Stability against breakup of charges (−1, −1, −2, +5, −1) of masses (10, 10, 1.5, 1, 1) in a plane

Five point charges move in a continuous plane, with H = Σ pᵢ²/2mᵢ + Σᵢ<ⱼ qᵢqⱼ/rᵢⱼ and ħ = 1. Particles 1 to 5 have charges −1, −1, −2, +5, −1 and masses 10, 10, 1.5, 1, 1. E is the bottom of the spectrum, at zero total momentum, with identical particles symmetric in space. Labels such as 14 name groups of particles. Is there a bound state, and by how much?

All bounds are rounded outwards (lower ones down, upper ones up). Percentages come from the printed numbers and, except the first trial function's, are rounded down.

By the HVZ theorem the continuum starts at the lowest breakup into two fragments. A trial energy proves binding only against lower bounds on those. A fragment with no attraction counts as 0, and a pair with attraction −g/r and ν = 1/mᵢ + 1/mⱼ has −2g²/ν. Triples are bounded below by a verified local energy (Barta) or by their pairs, and quadruples by a splitting into triples. Upper bounds come from Gaussians or from their own breakups. Rounded outwards:
14, 24: g = 5, ν = 1.1, energy [−45.455, −45.454]
34: g = 10, ν = 5/3, energy −120
45: g = 5, ν = 2, energy −25
124: [−99.295, −98.956], at least 110% below its pair 14
134, 234: [−153.744, −152.966], at least 27% below its pair 34
145, 245: [−68.396, −68.137], at least 49% below its pair 14
345: [−133.753, −133.199], at least 10% below its pair 34
1234: [−192.116, −182.108]
1245: [−117.800, −114.325]
1345, 2345: [−164.293, −160.928]

The breakups, up to symmetry, are:
fragments | their charges | energy
1234 + 5 | +1, −1 | [−192.116, −182.108]
1345 + 2 | +1, −1 | [−164.293, −160.928]
134 + 25 | +2, −2 | [−153.744, −152.966]
345 + 12 | +2, −2 | [−133.753, −133.199]
125 + 34 | −3, +3 | −120
1245 + 3 | +2, −2 | [−117.800, −114.325]
124 + 35 | +3, −3 | [−99.295, −98.956]
145 + 23 | +3, −3 | [−68.396, −68.137]
135 + 24 | −4, +4 | [−45.455, −45.454]
123 + 45 | −4, +4 | −25
1235 + 4 | −5, +5 | 0
The lowest is 1234 + 5. If the lowest breakup has oppositely charged fragments, their 1/r tail binds them. Here every breakup is of that type. So the system is bound whatever a trial function gives.

A first trial function is exp(−Σ aᵢⱼrᵢⱼ²), with a₁₄ = a₂₄ = 13, a₃₄ = 52, a₄₅ = 0.51 and the rest zero. Its kinetic energy is Σaν ≈ (2 × 13 × 1.1 + 52 × 5/3 + 0.51 × 2) ≈ 116.3. Each ⟨1/r⟩ is √(2π/Ω), where Ω is the pair's resistance in a network of conductances aᵢⱼ: Ω₁₂ = 0.1538, Ω₁₃ = Ω₂₃ = 0.09615, Ω₁₄ = Ω₂₄ = 0.07692, Ω₁₅ = Ω₂₅ = 2.038, Ω₃₄ = 0.01923, Ω₃₅ = 1.980, Ω₄₅ = 1.961. The potential energy is 6.392 + 4 × 8.084 − 10 × 9.038 + 2 × 1.756 − 10 × 18.08 + 2 × 1.781 − 5 × 1.790 ≈ −234.3. The total, about −118.0, is 39% short of −192.116.

Sums of such Gaussians, symmetrized and with every aᵢⱼ locally optimized as a random search adds terms, under a growing cap on their widths, give in ball arithmetic the upper bounds U. Margins are relative, and rounded down.
Gaussians | U | margin below −192.116 | below −182.108 (no proof) | seconds
1 | −144.1 | −25.0% | −20.9% | 0.03
4 | −177.6 | −7.56% | −2.48% | 0.2
12 | −182.8 | −4.85% | 0.379% | 0.9
35 | −184.423 | −4.01% | 1.27% | 2.4
100 | −184.765 | −3.83% | 1.45% | 6.6
300 | −184.816 | −3.80% | 1.48% | 33

The system is bound, as argued above. But U doesn't get below −192.116, so no least binding energy is proved. A separate splitting of H into triples gives E ≥ −199.28, so the binding energy is at most 17.2.

In the last trial state (⟨1/r⟩ is rounded so as to raise the energy, and ⟨r⟩ is uncertified):
pairs | qᵢqⱼ | ⟨1/r⟩ | ⟨r⟩ | ⟨r⟩ of the pair alone
12 | +1 | 15.940 | 0.0978 | –
13, 23 | +2 | 14.160 | 0.114 | –
14, 24 | −5 | 20.411 | 0.0927 | 0.110
15, 25 | +1 | 4.5588 | 0.419 | –
34 | −10 | 23.099 | 0.0867 | 0.0833
35 | +2 | 4.4608 | 0.426 | –
45 | −5 | 5.0283 | 0.418 | 0.200